A quantum Hall bilayer at total filling 4/5 of graphene's N = 2 Landau level, with bare Coulomb repulsion

Spin-polarized electrons, half in each of two infinite planes, are confined to graphene's N = 2 Landau level, at total filling ν = 4/5, with no tunnelling. Lengths are in magnetic lengths ℓ, and energies in e²/ℓ. The pair potential is v(r) = 1/r, with transform v̂(k) = 2π/k. The level's form factor is F = 1 − (3/4)x + (1/16)x², with x = k². Between the layers it is v_o = v(√(r² + d²)), for separations d = 0.4, 1.5 and 5. We bound ε, the least interaction energy per particle less the uniform mean field, in this projected model.

Bounds are rounded outwards: lower ones and their terms down, and upper ones (the trial states' energies) up. Gaps and percentages come from the printed numbers.

A particle has on average aₘ ≥ 0 partners of relative angular momentum m in its own layer, and bₘ ≥ 0 in the other. The guiding centres Rⱼ have three nonnegative structure factors s = ⟨|Σⱼσⱼ exp(ik·Rⱼ)|²⟩/N, averaged over angles. In s₊, σ = 1 and the mean density's peak is removed; in s₋, σ = ±1 by layer; and in sₓ, σ flips the layer. With [f] = ∫s f exp(−x/2) dx, x = k² and Laguerre's Lₘ(x),

aₘ = 4/5 − 2(−1)ᵐ + ([Lₘ]₊ + [Lₘ]₋)/2, bₘ = 4/5 + ([Lₘ]₊ − [Lₘ]₋)/2, [Lₘ]ₓ = (−1)ᵐ(2 − bₘ).

The last relation holds because swapping a pair's labels is, by the statistics, swapping its positions. Likewise aₘ = 0 for even m. With U_± = F²(v̂ ± v̂_o)/(8π), ε = ε₀ + ([U₊]₊ + [U₋]₋)/2, where ε₀ = −½∫(U₊ + U₋) exp(−x/2) dx = −0.35495, rounded down. Since s ≥ 0, any W ≤ U has [W] ≤ [U], and any Y ≥ 0 has [Y] ≥ 0. A certificate is a W whose moment the constraints bound from below. Interval arithmetic proves each inequality for all x > 0.

d = 0.4.
W₊ = 0.02095L₀ + 0.0136L₂ + 0.01125L₃ + 0.00575L₄ + 0.0003L₅ = 0.05185 − 0.08545x + 0.08485x²/2 − 0.03725x³/6 + 0.00725x⁴/24 − 0.0003x⁵/120 ≤ U₊
W₋ = 0.01985L₀ + 0.0135L₂ + 0.01125L₃ + 0.00555L₄ + 0.0003L₅ = 0.05045 − 0.08445x + 0.08355x²/2 − 0.03645x³/6 + 0.00705x⁴/24 − 0.0003x⁵/120 ≤ U₋
Y = 0.0001L₀ ≥ 0

x | 0.5 | 1 | 1.6 | 2 | 2.5 | 4 | 8.2 | 9.5
U₊ | 0.2545 | 0.0408 | 0.0005 | 0.0173 | 0.0568 | 0.1812 | 0.1033 | 0.0246
W₊ | 0.0190 | 0.0029 | 0.0003 | 0.0057 | 0.0179 | 0.0663 | 0.0538 | 0.0131
U₋ | 0.0357 | 0.0080 | 0.0001 | 0.0048 | 0.0174 | 0.0688 | 0.0534 | 0.0135
W₋ | 0.0179 | 0.0020 | −0.0007 | 0.0047 | 0.0167 | 0.0649 | 0.0528 | 0.0090
Y | 0.0001 | 0.0001 | 0.0001 | 0.0001 | 0.0001 | 0.0001 | 0.0001 | 0.0001

So [W₊]₊ + [W₋]₋ − [Y]ₓ = 0.112 − 0.1037ν + 0.0012b₀ + 0.0001b₂ + 0.0225a₃ + 0.0002b₄ + 0.0006a₅, and ε ≥ −0.35495 + 0.01452 = −0.34043.

d = 1.5.
W₊ = 0.03285L₀ + 0.02125L₂ + 0.01825L₃ + 0.00915L₄ + 0.001L₅ = 0.0825 − 0.13885x + 0.1409x²/2 − 0.06485x³/6 + 0.01415x⁴/24 − 0.001x⁵/120 ≤ U₊
W₋ = 0.03235L₀ + 0.02115L₂ + 0.01825L₃ + 0.00915L₄ + 0.001L₅ = 0.0819 − 0.13865x + 0.1408x²/2 − 0.06485x³/6 + 0.01415x⁴/24 − 0.001x⁵/120 ≤ U₋
Y = 0.0001L₀ ≥ 0

x | 0.5 | 1 | 1.6 | 1.8 | 4 | 7.6 | 7.7 | 8.2
U₊ | 0.1953 | 0.0299 | 0.0004 | 0.0046 | 0.1312 | 0.1095 | 0.1046 | 0.0794
W₊ | 0.0294 | 0.0039 | 0.0002 | 0.0038 | 0.1050 | 0.1075 | 0.1030 | 0.0783
U₋ | 0.0949 | 0.0190 | 0.0003 | 0.0035 | 0.1188 | 0.1060 | 0.1014 | 0.0773
W₋ | 0.0289 | 0.0034 | −0.0002 | 0.0034 | 0.1044 | 0.1055 | 0.1009 | 0.0760
Y | 0.0001 | 0.0001 | 0.0001 | 0.0001 | 0.0001 | 0.0001 | 0.0001 | 0.0001

So [W₊]₊ + [W₋]₋ − [Y]ₓ = 0.1746 − 0.165ν + 0.0006b₀ + 0.0001b₂ + 0.0365a₃ + 0.002a₅, and ε ≥ −0.3550 + 0.0213 = −0.3337.

d = 5.
W₊ = 0.0333L₀ − 0.00005L₁ + 0.02155L₂ + 0.0188L₃ + 0.00935L₄ + 0.00105L₅ = 0.084 − 0.1421x + 0.14455x²/2 − 0.0667x³/6 + 0.0146x⁴/24 − 0.00105x⁵/120 ≤ U₊
W₋ = 0.0334L₀ + 0.00005L₁ + 0.02165L₂ + 0.0188L₃ + 0.00945L₄ + 0.00115L₅ = 0.0845 − 0.1433x + 0.14625x²/2 − 0.0681x³/6 + 0.0152x⁴/24 − 0.00115x⁵/120 ≤ U₋
Y = 0.0001L₀ − 0.0001L₁ + 0.0001L₂ + 0.0001L₄ − 0.0001L₅ = 0.0001 − 0.0003x²/2 + 0.0006x³/6 − 0.0004x⁴/24 + 0.0001x⁵/120 ≥ 0

x | 0.5 | 1 | 1.7 | 2 | 4 | 7.7 | 8.3 | 17.9
U₊ | 0.1493 | 0.0246 | 0.0017 | 0.0111 | 0.1250 | 0.1030 | 0.0733 | 3.414
W₊ | 0.0297 | 0.0037 | 0.0016 | 0.0094 | 0.1073 | 0.1015 | 0.0696 | 3.314
U₋ | 0.1409 | 0.0242 | 0.0017 | 0.0110 | 0.1250 | 0.1030 | 0.0733 | 3.414
W₋ | 0.0298 | 0.0036 | 0.0016 | 0.0094 | 0.1072 | 0.1020 | 0.0711 | 3.262
Y | 0.0001 | 0.00003 | 0.00003 | 0.0001 | 0.0007 | 0.0008 | 0.0007 | 0.3459

So [W₊]₊ + [W₋]₋ − [Y]ₓ = 0.1768 − 0.168ν + 0.0376a₃ + 0.0022a₅, and ε ≥ −0.3550 + 0.0212 = −0.3338.

Upper bounds come from Hartree–Fock states. In a coherent one every electron is in the layers' even superposition, and in a staggered one each layer has its own shifted copy of the pattern.

State | d = 0.4 | d = 1.5 | d = 5
coherent uniform occupation | −0.2539 | −0.215 | −0.177
coherent stripes | −0.2932 (period 5.7) | −0.250 (period 5.8) | −0.205 (period 5.7)
coherent triangular Wigner crystal | −0.3008 (of holes) | −0.257 (of holes) | −0.210 (of holes)
coherent triangular crystal of 2-particle bubbles | −0.2928 (of holes) | −0.251 (of holes) | −0.205 (of holes)
coherent triangular crystal of 3-particle bubbles | −0.2768 (of holes) | −0.238 (of holes) | −0.196 (of holes)
staggered stripes | −0.2869 (period 6.9) | −0.283 (period 5.7) | −0.282 (period 5.6)
staggered triangular Wigner crystal | −0.2687 | −0.265 | −0.264
staggered square Wigner crystal | −0.2737 | −0.270 | −0.269
staggered square crystal of 2-particle bubbles | −0.2905 | −0.289 | −0.289

Optimized lower bounds follow, first from the pair constraints up to a given m, and last with one group of them left out.

Constraints | d = 0.4 | d = 1.5 | d = 5 | Time
s ≥ 0 alone | −0.3550 | −0.355 | −0.355 | –
m ≤ 1 | −0.3550 | −0.355 | −0.355 | 0.08 s
m ≤ 3 | −0.3503 | −0.349 | −0.349 | 0.1 s
m ≤ 5 | −0.3401 | −0.334 | −0.333 | 0.3 s
m ≤ 7 | −0.3390 | −0.332 | −0.332 | 0.3 s
m ≤ 11 | −0.3386 | −0.332 | −0.332 | 0.4 s
m ≤ 15 | −0.3385 | −0.332 | −0.331 | 0.5 s
m ≤ 19 | −0.3385 | −0.332 | −0.331 | 0.6 s
m ≤ 19 without the statistics' zeros | −0.3388 | −0.334 | −0.333 | –
m ≤ 18 without aₘ ≥ 0 | −0.3536 | −0.354 | −0.354 | –
m ≤ 19 without bₘ ≥ 0 | −0.3391 | −0.332 | −0.331 | –
m ≤ 19 without sₓ ≥ 0 | −0.3385 | −0.332 | −0.331 | –

With gaps relative to the best trial energy:
At d = 0.4, −0.3385 ≤ ε ≤ −0.3008 (13%).
At d = 1.5, −0.332 ≤ ε ≤ −0.289 (15%).
At d = 5, −0.331 ≤ ε ≤ −0.289 (15%).

The first amplitudes at the relaxations' optima are uncertified, and 0 means under 0.0005.

m | 0 | 1 | 2 | 3 | 4 | 5 | 6 | 7
pseudopotential Vₘ in a layer | 0.545 | 0.400 | 0.394 | 0.346 | 0.291 | 0.244 | 0.218 | 0.199
d = 0.4, Vₘ across | 0.474 | 0.380 | 0.352 | 0.314 | 0.274 | 0.240 | 0.216 | 0.198
d = 0.4, aₘ | 0 | 0.91 | 0 | 0 | 0 | 3.27 | 0 | 2.74
d = 0.4, bₘ | 0 | 2.27 | 0 | 2.18 | 0 | 0.92 | 0 | 0
d = 1.5, Vₘ across | 0.345 | 0.305 | 0.278 | 0.254 | 0.232 | 0.214 | 0.198 | 0.185
d = 1.5, aₘ | 0 | 1.20 | 0 | 0 | 0 | 1.28 | 0 | 5.06
d = 1.5, bₘ | 0 | 2.01 | 0 | 1.38 | 2.53 | 0 | 0 | 0
d = 5, Vₘ across | 0.172 | 0.165 | 0.158 | 0.152 | 0.147 | 0.141 | 0.137 | 0.132
d = 5, aₘ | 0 | 1.22 | 0 | 0 | 0 | 1.19 | 0 | 5.09
d = 5, bₘ | 0 | 0.82 | 2.66 | 0.72 | 0.73 | 0.55 | 0.46 | 0.57